Torsional levels of difluoro(vinyl)silane

Let φ be the H–Si–C–C dihedral angle of difluoro(vinyl)silane (SMILES C=C[SiH](F)F). In cm⁻¹, on 2π-periodic functions,

H = −(d/dφ)F(d/dφ) + V, F = 1.56 − 0.01 cos φ − 0.09 cos 2φ,
V = 342 − 102 cos φ + 6 cos 2φ − 246 cos 3φ.

V was fitted to MP2/def2-TZVP energies along a relaxed scan (rms error 3 cm⁻¹), and F to the inverse reduced moment of inertia; the rounded numbers define H. Let E₀ < E₁ < … be the levels whose states are even in φ. Bound the ground level E₀ and the spacings above it, and find what they prove about the shape of difluoro(vinyl)silane. All claims are about this model, not about experiment.

Bounds, including derived ones, the tabulated min U and any figure marked "at least", are rounded outwards (lower ones down, upper ones up). Percentages come from the printed numbers.

Between 0° and 180°, V peaks at 62° (535.4) and 180° (696.0). The well at 0° has V = 0.000 and V″ = 2292.00, so its harmonic quantum is √(2·1.46000·2292.00) = 81.809 and its harmonic ground level 40.905. The well at 117° has V = 141.758 and V″ = 2160.34, so its harmonic quantum is √(2·1.61649·2160.34) = 83.572 and its harmonic ground level 183.544.

For any S(φ), Barta's inequality with exp S gives E₀ ≥ min U, where U = V − (FS′)′ − FS′². A cosine series S makes U a polynomial in cos φ, whose minimum is checked by Sturm's theorem.

S = 9.5 cos φ gives U ≈ 269.6 − 86.5 cos φ + 80.4 cos 2φ − 247.5 cos 3φ − 2.0 cos 4φ, with the minima 13.9 at 0° and 15.7 at 115°.

S = 12.60735 cos φ + 3.73623 cos 2φ gives a U with the minima 40.22631 at 0°, 40.22633 at 14° and 43.71530 at 101°.

S = 11.4953665 cos φ + 4.53260436 cos 2φ − 0.342793205 cos 3φ + 0.0632854733 cos 4φ gives a U with the minima 40.227690 at 0°, 40.227691 at 11° and 40.227691 at 22°.

cosines in S | best min U found | distance to the upper bound 40.227692, relative to the zero-point energy 40.2 | time
1 | 13.8 | 66% | 70 ms
2 | 40.2263 | 0.0035% | 100 ms
3 | 40.2263 | 0.0035% | 200 ms
4 | 40.227690 | 5.0×10⁻⁶% | 300 ms

Excited levels need another argument. Keep cos mφ for m ≤ M. Within the omitted waves H ≥ 1.46m², and only the first 3 of them couple back, so a finite matrix bounds every level from below. That floor passes E₁ only from m ≈ √(182.5/1.46) = 11.2. The upper ends are Ritz values, and the results after this table use M = 32. Rows that would repeat the one above are left out.

M | E₀ | E₁ | time
4 | [−47, 86] | [−1, 227] | 6 ms
8 | [17, 46] | [79, 187] | 8 ms
12 | [39.69, 40.55] | [152, 183] | 10 ms
16 | [40.221, 40.236] | [182.495, 182.508] | 10 ms
20 | [40.22764, 40.22777] | [182.503490, 182.503527] | 20 ms
24 | [40.227690, 40.227692] | [182.503507, 182.503508] | 20 ms
28 | [40.227691, 40.227692] | [182.503507, 182.503508] | 20 ms

In this table Barta's bound with 4 cosines is passed at M = 28. The lowest harmonic level, 40.905, is too high by at least 0.67.

With E₁ in [182.503507, 182.503508], the spacing E₁ − E₀ is 142.27 to 142.28. The same truncation works in the other sector, where the bounds are subtracted before rounding. Among sin mφ, the lowest level is 78.666 to 78.667 above E₀. E₀ is about 495.2 below the lowest peak, at 62°.

Which levels belong to the well at 117°? A Ritz vector's residual, over the certified distance to the neighbouring levels, bounds the error in any probability (Davis–Kahan), here by 1×10⁻⁶. The weights from 62° to 180°, with its symmetric images, are:

level | energy | weight
E₀ | [40.227691, 40.227692] | ≤ 0.001
E₁ | [182.503507, 182.503508] | ≥ 0.999

So E₁ is the first of these levels to lie mostly in that range, and it is below the well's rim, 535.4. That conformer of difluoro(vinyl)silane is 142.27 to 142.28 cm⁻¹ above the ground level. Against the well at 0°, the minima alone would say 141.76, and the harmonic levels 142.64.

Gaps and ratios use the printed bounds unless stated. Intermediate decimals and uncertified values are each rounded from full precision, but the harmonic levels and the differences between wells use the printed ones.